Cluster expansion of a lattice gas on the square lattice: how to share the energy among clusters

The infinite square lattice consists of the integer points (x, y), with metric R² = x² + y². Each site has an occupation n = 0 or 1, and H = Σ V nᵢnⱼ + Σ W nᵢnⱼnₖ + Σ Y nᵢnⱼnₖnₗ − Σ μ nᵢ, counting each pair once, with couplings labelled by symmetry class. W acts on every image of the right triangle (0,0), (1,0), (0,1) (4 per site). Y acts on every image of the square (0,0), (1,0), (0,1), (1,1) (1 per site).

class | R² | example | pairs per site
1 | 1 | (0,0) to (1,0) | 2
3 | 4 | (0,0) to (2,0) | 2

Bound the ground-state energy per site, E₀, for (V₁, V₃, W, Y, μ) = (3, 3, 2, 1, 17), (3, 1, 1, 1, 21) and (3, 1, 1, −1, 22).

Lower bounds given as decimals are rounded down. Gaps come from the printed bounds.

With spatial averages θ = ⟨n⟩, P = ⟨nᵢnⱼ⟩, T = ⟨nᵢnⱼnₖ⟩ and U = ⟨nᵢnⱼnₖnₗ⟩, the energy per site is E = 2V₁P₁ + 2V₃P₃ + 4WT + YU − μθ. If a cluster's energy ε averages to E over its symmetry images, then E₀ ≥ min ε. Equal shares divide each coefficient by the number of such terms in the cluster. Optimized shares, from a linear program, move weight between terms that are congruent under the lattice's symmetries. Consistent marginals also allow differences of congruent products that are not in H, which average to zero too. Every bound is checked exactly on all states. The clusters need not be nested, and a site's letter also stands for its value.

sites | cluster | terms in θ, P₁, P₃, T, U | states up to symmetry
6 | a (0,0), b (1,0), c (2,0), d (0,1), e (1,1), f (2,1) | 6, 7, 2, 8, 2 | 24
9 | a (0,0), b (1,0), c (2,0), d (0,1), e (1,1), f (2,1), g (0,2), k (1,2), l (2,2) | 9, 12, 6, 16, 4 | 102
10 | a (−1,0), b (0,0), c (1,0), d (2,0), e (3,0), f (−1,1), g (0,1), k (1,1), l (2,1), m (3,1) | 10, 13, 6, 16, 4 | 288
12 | a (0,−1), b (1,−1), c (−1,0), d (0,0), e (1,0), f (2,0), g (−1,1), k (0,1), l (1,1), m (2,1), o (0,2), p (1,2) | 12, 16, 8, 24, 5 | 570

The 6-site cluster can be checked by hand. The table below lists its states up to symmetry, with their sums of the terms in θ, P₁, P₃, T, U, and their energies.
For (3, 3, 2, 1, 17), equal shares for (θ, P₁, P₃, T, U) are (−17/6, 6/7, 3, 1, 1/2), which gives ε₁ ≥ −107/14. Adding (8/7)(ab + bc + de + ef) − (121/84)(ad + cf) − (71/42)be, which averages to 0, gives ε₁′ ≥ −13/2.
For (3, 1, 1, 1, 21), equal shares are (−7/2, 6/7, 1, 1/2, 1/2), which gives ε₂ ≥ −155/14. Adding (9/56)(abd + ade + bcf + cef) − (9/56)(abe + bce + bde + bef), which averages to 0, gives ε₂′ ≥ −43/4.
For (3, 1, 1, −1, 22), equal shares are (−11/3, 6/7, 1, 1/2, −1/2), which gives ε₃ ≥ −250/21. Adding (17/84)(abd + ade + bcf + cef) − (17/84)(abe + bce + bde + bef), which averages to 0, gives ε₃′ ≥ −23/2.

abcdef | sums of its terms | 42ε₁ | 12ε₁′ | 14ε₂ | 56ε₂′ | 42ε₃ | 84ε₃′
000000 | 0, 0, 0, 0, 0 | 0 | 0 | 0 | 0 | 0 | 0
000001 | 1, 0, 0, 0, 0 | −119 | −34 | −49 | −196 | −154 | −308
000010 | 1, 0, 0, 0, 0 | −119 | −34 | −49 | −196 | −154 | −308
000011 | 2, 1, 0, 0, 0 | −202 | −44 | −86 | −344 | −272 | −544
000101 | 2, 0, 1, 0, 0 | −112 | −32 | −84 | −336 | −266 | −532
000111 | 3, 2, 1, 0, 0 | −159 | −18 | −109 | −436 | −348 | −696
001001 | 2, 1, 0, 0, 0 | −202 | −75 | −86 | −344 | −272 | −544
001010 | 2, 0, 0, 0, 0 | −238 | −68 | −98 | −392 | −308 | −616
001011 | 3, 2, 0, 1, 0 | −243 | −73 | −116 | −455 | −369 | −721
001100 | 2, 0, 0, 0, 0 | −238 | −68 | −98 | −392 | −308 | −616
001101 | 3, 1, 1, 0, 0 | −195 | −73 | −121 | −484 | −384 | −768
001110 | 3, 1, 0, 0, 0 | −321 | −78 | −135 | −540 | −426 | −852
001111 | 4, 3, 1, 1, 0 | −200 | −47 | −139 | −547 | −445 | −873
010010 | 2, 1, 0, 0, 0 | −202 | −78 | −86 | −344 | −272 | −544
010011 | 3, 2, 0, 1, 0 | −243 | −76 | −116 | −473 | −369 | −755
010101 | 3, 0, 1, 0, 0 | −231 | −66 | −133 | −532 | −420 | −840
010111 | 4, 3, 1, 2, 0 | −158 | −38 | −132 | −546 | −424 | −882
011011 | 4, 4, 0, 4, 1 | −143 | −51 | −113 | −452 | −409 | −818
011101 | 4, 2, 1, 1, 0 | −236 | −71 | −151 | −595 | −481 | −945
011110 | 4, 3, 0, 2, 0 | −284 | −74 | −146 | −602 | −466 | −966
011111 | 5, 5, 1, 5, 1 | −58 | −13 | −129 | −525 | −464 | −945
101101 | 4, 2, 2, 0, 0 | −152 | −78 | −144 | −576 | −460 | −920
101111 | 5, 4, 2, 2, 0 | −115 | −40 | −155 | −602 | −500 | −966
111111 | 6, 7, 2, 8, 2 | 168 | 48 | −112 | −448 | −462 | −924

For (3, 3, 2, 1, 17), take particles only where 2x + y ≡ 0, 1 mod 4 (4-site cell). Its moments (θ, P₁, P₃, T, U) are (1/2, 1/8, 1/4, 0, 0), so E₀ ≤ −25/4. The table gives a lowest state of each cluster under equal shares, and its lower bounds. Gaps, in brackets, are relative to the ordering energy (a uniformly random configuration’s energy minus this one’s), −71/16 + 25/4 = 29/16. Consistent marginals gain nothing over optimized shares on these clusters.

sites | lowest state | equal | optimized
6 | 001110 | −107/14 (77%) | −13/2 (14%)
9 | 001001110 | −59/9 (17%) | −25/4
10 | 0011011001 | −197/26 (73%) | −13/2 (14%)
12 | 111001100111 | −59/6 (198%) | −25/4

So E₀ = −25/4. On 6 sites equal shares pick 001110, which, averaged over the cluster's symmetries, gives ⟨ad⟩ = 0 but ⟨ab⟩ = 1/4, although these are congruent.

For (3, 1, 1, 1, 21), take vacancies only where x − y ≡ 0 mod 3 (3-site cell). Its moments are (2/3, 1/3, 1/3, 1/6, 0), so E₀ ≤ −32/3. Gaps, in brackets, are relative to the ordering energy, −127/16 + 32/3 = 131/48. Consistent marginals gain nothing over optimized shares on these clusters.

sites | lowest state | equal | optimized
6 | 101111 | −155/14 (15%) | −43/4 (3.1%)
9 | 111101111 | −35/3 (37%) | −32/3
10 | 1010111011 | −738/65 (25%) | −43/4 (3.1%)
12 | 111001100111 | −25/2 (67%) | −32/3

So E₀ = −32/3. On 6 sites equal shares pick 101111, which gives ⟨abe⟩ = 0 but ⟨abd⟩ = 1/2.

For (3, 1, 1, −1, 22), take vacancies only where 2x − y ≡ 0 mod 5 (5-site √5×√5 cell). Its moments are (4/5, 3/5, 3/5, 2/5, 1/5), so E₀ ≤ −57/5. Gaps, in brackets, are relative to the ordering energy, −137/16 + 57/5 = 227/80. Consistent marginals gain nothing over optimized shares on these clusters.

sites | lowest state | equal | optimized
6 | 101111 | −250/21 (18%) | −23/2 (3.5%)
9 | 111101111 | −113/9 (41%) | −57/5
10 | 1011111011 | −12.120 (25%) | −23/2 (3.5%)
12 | 111011110111 | −40/3 (68%) | −57/5

So E₀ = −57/5.

The linear programs for the two largest clusters took 0.2 s on 10 sites and 0.3 s on 12 sites.